The C3–C4 π bond order in nitrosobenzene from energy bounds alone

Nitrosobenzene, C₆H₅NO, has the SMILES O=Nc1ccccc1, whose order numbers its heavy atoms. It is held planar, with these (y, z) in Å: O1 (0.37, 3.23), N2 (−0.58, 2.47), C3 (−0.24, 1.07), C4 (1.08, 0.59), C5 (1.29, −0.79), C6 (0.21, −1.67), C7 (−1.10, −1.19), C8 (−1.33, 0.19). Hydrogens lie on the outer bisectors, with C–H = 1.09 Å. Ĥ is the Coulomb Hamiltonian of 6 of its 8 valence π electrons (50 electrons in all are frozen) in 7 orbitals: π₂² π₃² π₄² of Hartree–Fock (RHF) in cc-pVDZ, and the 4 virtual π combinations closest to the STO-3G space. Its rounded integrals define a finite-basis problem, not the continuum one. Energies are in mEh, with totals counted from E(RHF) = −359.373 Eh. The Fock levels are π₂ −511, π₃ −358 (28% on C5), π₄ −355 (33% on C7), π₅ 121 (33% on N2), π₆ 219 (26% each on C5 and C8), π₇ 264 (25% on C6) and π₈ 451. Percentages are uncertified weights of orbitals on atoms and, below, of vectors in excitations i → a of the RHF determinant (only the largest are listed).

ψ is the lowest of 490 ¹A′ states (in Cs), and A is the C3–C4 π bond order, ½(u†v + v†u) summed over spin, for their atomic p_x orbitals u and v. Operators are projected on these states. Atomic orbitals are the valence STO-3G functions, projected on all valence π orbitals, inactive ones included, and Löwdin-orthogonalized. Enclose ⟨A⟩ in ψ from the concavity of the lowest energy of Ĥ + λA, using a sharp floor under the second level and these trial states, found anew at each λ in fixed orbitals: configuration interaction truncated by excitation rank. Bounds are rounded outwards. Widths are taken from the printed bounds; other table entries, intermediate steps and diagnostics use unrounded values.

As exceptions, the worked example's bounds on ⟨A⟩, its δ, each λ* and ratios quoted in the text come from the printed numbers. The Ritz bound U is rounded up, and Temple's L down.

Shell by shell, RHF gives 0.1259 (frozen electrons) + 2×0.1056 (π₂) − 2×0.0521 (π₃) + 2×0.1936 (π₄) ≈ 0.620. A's spectrum lies between A₋ = −0.86 and A₊ = 0.99. With ψ as a trial state, the lowest ¹A′ level of Ĥ + λ(A − 0.62) obeys E₀(λ) ≤ E₀(0) + λ(⟨A⟩ − 0.62). So ⟨A⟩ is enclosed by a Ritz bound U ≥ E₀(0) and Temple's L = E − σ²/(β − E) ≤ E₀(±λ), where E and σ are a trial state's mean energy and spread. β is the second level (at λ = 0, 29% π₄ → π₅) rounded down, and is proved by an untimed Cholesky factorization after lifting the lowest state. λ is in mEh.

CISDT (255 functions) has U = −59.6. At λ = 200, L = −86.04 − 70.291²/(123 + 86.04) ≈ −109.7, so ⟨A⟩ ≥ 0.62 + (−109.7 + 59.6)/200 ≈ 0.36. At λ = −200, L = −70.49 − 59.705²/(187 + 70.49) ≈ −84.4, so ⟨A⟩ ≤ 0.62 + (−59.6 + 84.4)/200 ≈ 0.75.
λ | E | σ | β | L | ⟨A⟩
−1000 | −257.2 | 77.5 | 33 | −278.0 | ≤ 0.84
−500 | −124.5 | 62.8 | 157 | −138.5 | ≤ 0.78
−200 | −70.5 | 59.7 | 187 | −84.4 | ≤ 0.75
−100 | −61.5 | 60.4 | 183 | −76.4 | ≤ 0.79
−50 | −59.5 | 61.1 | 177 | −75.3 | ≤ 0.94
0 | −59.6 | 62.2 | 170 | −76.5 | –
50 | −62.1 | 63.6 | 161 | −80.3 | ≥ 0.20
100 | −67.1 | 65.4 | 150 | −86.9 | ≥ 0.34
200 | −86.0 | 70.3 | 123 | −109.7 | ≥ 0.36
500 | −216.1 | 99.0 | −127 | −326.3 | ≥ 0.08
1000 | −736.6 | 194 | −644 | −1141.9 | ≥ −0.47

Summed over excited states, the uncertified curvature −E₀″(0) is χ = 2×0.229²/233 (29% π₄ → π₅) + 2×0.0925²/295 (44% π₃ → π₅) + 2×0.0847²/335 (15% π₃ → π₅) + 2×0.183²/404 (26% π₂ → π₆) + … ≈ 0.000956. If the uncertainty δ = U − L(0) = 16.9 and χ stayed constant, ±λ would give a width of 2δ/λ + χλ, which is least, 0.36, at λ* = √(33.8/0.000956) ≈ 190. Of the actual 0.39, rounding aside, about 51% comes from curvature, 42% from the errors of L and the rest from the error of U.

For each trial space, trying round λ in a range set by λ*, the excitation gap and A's spread, and with the width in units of 0.0282, the distance from RHF's 0.6203 to the uncertified true 0.5921:
trial | dimension | ms each | δ | λ* | best λ tried | lower | upper | width
RHF | 1 | <0.1 | 290 | 780 | 200, −500 | A₋ | A₊ | 66
CISD | 91 | 0.5 | 21 | 210 | ±200 | 0.30 | 0.78 | 17
CISDT | 255 | 3 | 17 | 190 | ±200 | 0.36 | 0.75 | 14
CISDTQ | 420 | 8 | 0.28 | 24 | ±20 | 0.567 | 0.616 | 1.7
CISDTQ5 | 480 | 11 | 0.24 | 22 | ±20 | 0.569 | 0.613 | 1.6

From CISDT to CISDTQ5, δ shrinks 71-fold and the width 8.9-fold. The RHF value, 0.6203, is first excluded by CISDTQ, and CISDTQ5 proves that correlation in this space lowers ⟨A⟩ by 0.007 to 0.052. Of the uncertified shift, −0.0282, changes of occupation (chiefly π₃ −0.070, π₄ −0.072, π₅ +0.042, π₆ +0.071 and π₇ +0.037) supply −0.0225. The other −0.0057 is off-diagonal, A_pq times the density matrix, with its largest terms from π₅–π₇ (2×0.0914×(−0.0302) ≈ −0.0055), π₇–π₈ (2×0.131×0.00834 ≈ 0.0022) and π₃–π₆ (2×0.107×(−0.00978) ≈ −0.0021).

Varying O1–N2 (moving its two sides rigidly), with new orbitals, CISDTQ5 gives:
O1–N2 | RHF value | β − U | δ | λ | lower | upper
1.10 Å | 0.631 | 236 | 0.27 | ±20 | 0.574 | 0.622
1.22 Å | 0.62 | 232 | 0.24 | ±20 | 0.569 | 0.613
1.30 Å | 0.611 | 228 | 0.25 | ±20 | 0.565 | 0.608
1.50 Å | 0.584 | 226 | 0.46 | ±50 | 0.552 | 0.609